42 bosons on Haldane's sphere at 2l = 12 with V₀ repulsion

N = 42 bosons share the 13 orbitals of one Landau level on a sphere, a finite shell with l = 6. That is the value 2l = (1/3) N − 2 of the Read–Rezayi ν = 3 state. With n_m the number of pairs of angular momentum 2l − m (m even), and Haldane's pseudopotentials V_m as coefficients,
H = n₀.
Bound the ground-state energy E.

Bounds are rounded outwards (lower ones down, upper ones up), and the certificate's constant down. Gaps come from the printed numbers, and the shares of the excess are rounded to sum to 100%.

The 7 numbers n_m ≥ 0 sum to 861. Spread evenly over the pair states they give 236.54, the mean energy of all 3.4×10¹¹ states. The occupations 0 12 0 0 0 0 18 0 0 0 0 12 0 of the L_z orbitals give E ≤ 144.88. An unrestricted condensate (70 ms) gives E ≤ 148.53. Gaps to the best upper bound are given as shares of the 91.66 gained below that mean.

Minimizing ⟨H⟩ over mean n_m, under conditions that every state obeys, bounds E from below. The rank-k density multipole has the square G_k = 42 + 2 Σ R_k(m) n_m ≥ 0, where the 6j symbol in R_k(m) = 13(−1)^m{6 6 12−m; 6 6 k} makes it a polynomial in x = (12 − m)(13 − m)/84 − 1: R₁ = x, R₂ = (84 x² + x − 28)/55.
The G_k with k ≤ 2 leave the bound at the trivial 0.
With G₁, …, G₃ alone, the minimum 113.13 has n₀ ≈ 113.13, n₂ ≈ 376.34, n₆ ≈ 185.62 and n₈ ≈ 185.91, where R₃ ≈ 0.393, −0.429, 0.455, 0.062 and G₁ = G₂ = G₃ = 0. Dually, with rounded multipliers, every V_m ≥ 0.1625 + 0.4735 R₁ + 0.4923 R₂ + 0.3109 R₃, and Σ R_k n_m ≥ −21, so E ≥ 861·0.1625 − 21·1.2767 ≥ 113.10.
With G₁, …, G₄ alone, the minimum 120.62 has n₀ ≈ 120.627, n₂ ≈ 349.42, n₆ ≈ 302.00, n₈ ≈ 31.13 and n₁₂ ≈ 57.83, where R₄ ≈ 0.208, −0.034, −0.267, −0.367, 1.000 and G₁ = G₂ = G₃ = G₄ = 0. Dually, again with rounded multipliers, every V_m ≥ 0.1724 + 0.4436 R₁ + 0.4909 R₂ + 0.3070 R₃ + 0.0871 R₄, so E ≥ 861·0.1724 − 21·1.3286 ≥ 120.53.
Each row gives the bound, and the multipole that its minimum violates most, both from unrounded n_m.
conditions | E ≥ | gap | worst multipole | time
G_k, k ≤ 2 | 0.00 | 158% | G₃ = −915 | <1 ms
G_k, k ≤ 3 | 113.13 | 35% | G₄ = −172 | <1 ms
G_k, k ≤ 4 | 120.62 | 26% | all ≥ 0 | <1 ms

A rounded certificate for the full linear program subtracts
0.222 G₁ + 0.245 G₂ + 0.153 G₃ + 0.044 G₄
from H, leaving the constant −27.88800 and pair energies ≥ 0.17167. So E ≥ 861·0.17167 − 27.88800 ≥ 119.91. The best trial state's excess of 24.97 over that sits, by unrounded values, in G₂ (33%), G₃ (26%), G₁ (25%), n₄ (7%) and G₄ (6%), with the other 3% in smaller terms. The unrounded certificate, which isn't printed, proves the stronger 120.62.

In all, 120.62 ≤ E ≤ 144.88, with the lower bound from the unrounded certificate.

The mean n_m at each optimum, and the structure factor from all the unrounded n_m (uncertified):
m | x | spread evenly | linear program | best trial
0 | 0.86 | 236.54 | 120.63 | 144.87
2 | 0.31 | 198.69 | 349.42 | 310.49
4 | −0.14 | 160.85 | 0 | 42.61
6 | −0.50 | 123.00 | 302.00 | 262.43
8 | −0.76 | 85.15 | 31.13 | 34.29
10 | −0.93 | 47.31 | 0 | 32.39
12 | −1.00 | 9.46 | 57.83 | 33.92
G_k/42 for k = 1, …, 12, linear program: 0, 0, 0, 0, 2.51, 15.66, 1.70, 1.59, 0.76, 9.70, 1.92, 4.55.
Best trial: 0.66, 0.81, 1.00, 0.89, 3.00, 12.18, 3.16, 0.92, 2.85, 7.48, 2.80, 4.36.

Adding ⟨H⟩ ≤ 144.88 and extremizing each quantity proves that every ground state has 211.69 ≤ ⟨n₂⟩ ≤ 368.51, ⟨G₆⟩ ≤ 713.35 and G₁ ≤ 109.4. As L(L + 1) = 42 G₁, its angular momentum is L ≤ 67, out of a possible 252.